Sum-rule bounds on the Van Vleck susceptibility of chlorocarbene

Chlorocarbene, HCCl, lies in the yz plane, with z pointing from C to Cl and H on the +y side. It has C–H = 1.12 Å, C–Cl = 1.71 Å and ∠HCCl = 102°. Ĥ is the Coulomb Hamiltonian of 8 electrons (16 more are frozen) in 8 orbitals: 8a′² 9a′² 2a″² 10a′² of Hartree–Fock (RHF) in aug-cc-pVDZ, and the 4 virtual combinations spanning their coupled response to a magnetic field along z. Its rounded integrals define a finite-basis problem, not the continuum one. Energies are in Eh, with totals counted from E(RHF) = −497.832 Eh. The Fock levels are 8a′ −0.606 (48% on Cl), 9a′ −0.519 (70% on Cl), 2a″ −0.512 (91% on Cl), 10a′ −0.390 (60% on C), v₁ 0.045 (89% on C), v₂ 0.432, v₃ 0.579 and v₄ 0.643. Percentages are uncertified weights of orbitals on atoms and, below, of vectors in excitations i → a of the RHF determinant (only the largest are listed).

ψ is the lowest of 900 ¹A′ states (in Cs). An excited state n, at ω above it, has strength s = |⟨n|L_z|ψ⟩|², with the electrons' angular momentum taken about the centre of nuclear charge. Bound ξ_zz = ½Σs/ω in atomic units, from the sums m_k = Σsωᵏ, which are expectation values in ψ, and a sharp floor under ω. Bounds are rounded outwards. Widths are taken from the printed bounds; other table entries, intermediate steps and diagnostics use unrounded values.

L_z takes ψ into 864 excited ¹A″ states, as 66% 10a′ → v₁, 17% 8a′ → v₁ and 7.3% 8a′ → v₄. The lowest (94% 10a′ → v₁) has ω ≥ Δ = 0.084. Both ψ and Δ come from an untimed diagonalization, and are then verified. The sums are m₀ = 2.45594, m₁ = 0.526921, m₂ = 0.299357 and m₃ = 0.257464. Putting every ω at Δ gives Unsöld's ξ_zz ≤ ½m₀/Δ = 1.2280/0.084 ≈ 14.7. The mean is a₁ = m₁/m₀ = 0.21455, so by convexity ξ_zz ≥ 1.2280/0.21455 ≈ 5.72. With the variance b₁² = m₂/m₀ − a₁² ≈ 0.075859, the worst case is a 2×2 matrix with elements a₁, b₁ and a* that has one level at Δ. That needs a* = 0.084 + 0.075859/(0.21455 − 0.084) ≈ 0.6651, so ξ_zz ≤ 1.2280/(0.21455 − 0.075859/0.6651) < 12.23. From m₃ the true element is a₂ ≈ 0.8227, and 1.2280/(0.21455 − 0.075859/0.8227) ≈ 10.0 is a lower bound again. In general the sums through m_2k fix k Lanczos steps, and ξ_zz = ½m₀/(a₁ − b₁²/(a₂ − b₂²/…)). As the derivatives of 1/ω alternate in sign, this is too low when cut off after a_k (Gauss), and too high when closed by the a* that puts a pole at Δ (Radau):
k | a_k | b_k | a* | ξ_zz ≥ | ≤ | width/middle
1 | 0.2145 | 0.2754 | 0.6651 | 5.72 | 12.23 | 73%
2 | 0.8227 | 0.2964 | 0.6417 | 10.0 | 11.9 | 17%
3 | 1.183 | 0.6498 | 0.8645 | 10.84 | 11.64 | 7.1%
4 | 1.260 | 0.7395 | 1.466 | 11.26 | 11.60 | 3.0%
5 | 2.034 | 0.8841 | 1.460 | 11.45 | 11.59 | 1.2%
6 | 2.396 | 1.184 | 1.583 | 11.517 | 11.575 | 0.50%
7 | 2.734 | 1.183 | 1.299 | 11.541 | 11.570 | 0.25%
8 | 3.196 | 1.259 | 0.9200 | 11.547 | 11.564 | 0.15%
9 | 3.356 | 1.637 | 1.184 | 11.5493 | 11.5573 | 0.069%

The 9 steps take 9 ms. At k = 2, Gauss puts the rounded strengths 2.138 at 0.108 and 0.318 at 0.929, and Radau 1.907 at 0.084, 0.393 at 0.495 and 0.157 at 1.100. The uncertified spectrum's main lines are 1.84 at 0.085 (94% 10a′ → v₁), 0.222 at 0.281 (66% 8a′ → v₁) and 0.0576 at 0.334 (51% 2a″ 10a′ → v₁²). Radau's pole at Δ gives 96% of its bound, and the real level 94% of ξ_zz. The upper side has 15% of the unrounded slack.

For comparison, coupled Hartree–Fock with all electrons and all of aug-cc-pVDZ gives ξ_zz = 16.3 (uncertified).

Changing C–Cl from 1.71 Å, with new orbitals:
C–Cl | Δ | m₀ | a₁ | b₁ | ξ_zz at k = 1 | at k = 9
1.50 Å | 0.079 | 2.555 | 0.2351 | 0.301 | [5.43, 13.09] | [12.380, 12.393]
2.00 Å | 0.086 | 2.368 | 0.1900 | 0.236 | [6.23, 11.80] | [10.925, 10.937]
2.30 Å | 0.077 | 2.303 | 0.1740 | 0.205 | [6.61, 12.57] | [10.622, 10.643]
2.70 Å | 0.044 | 2.208 | 0.1543 | 0.167 | [7.15, 18.32] | [10.94, 11.05]

So ξ_zz is lower at 2.30 Å than at any other value shown.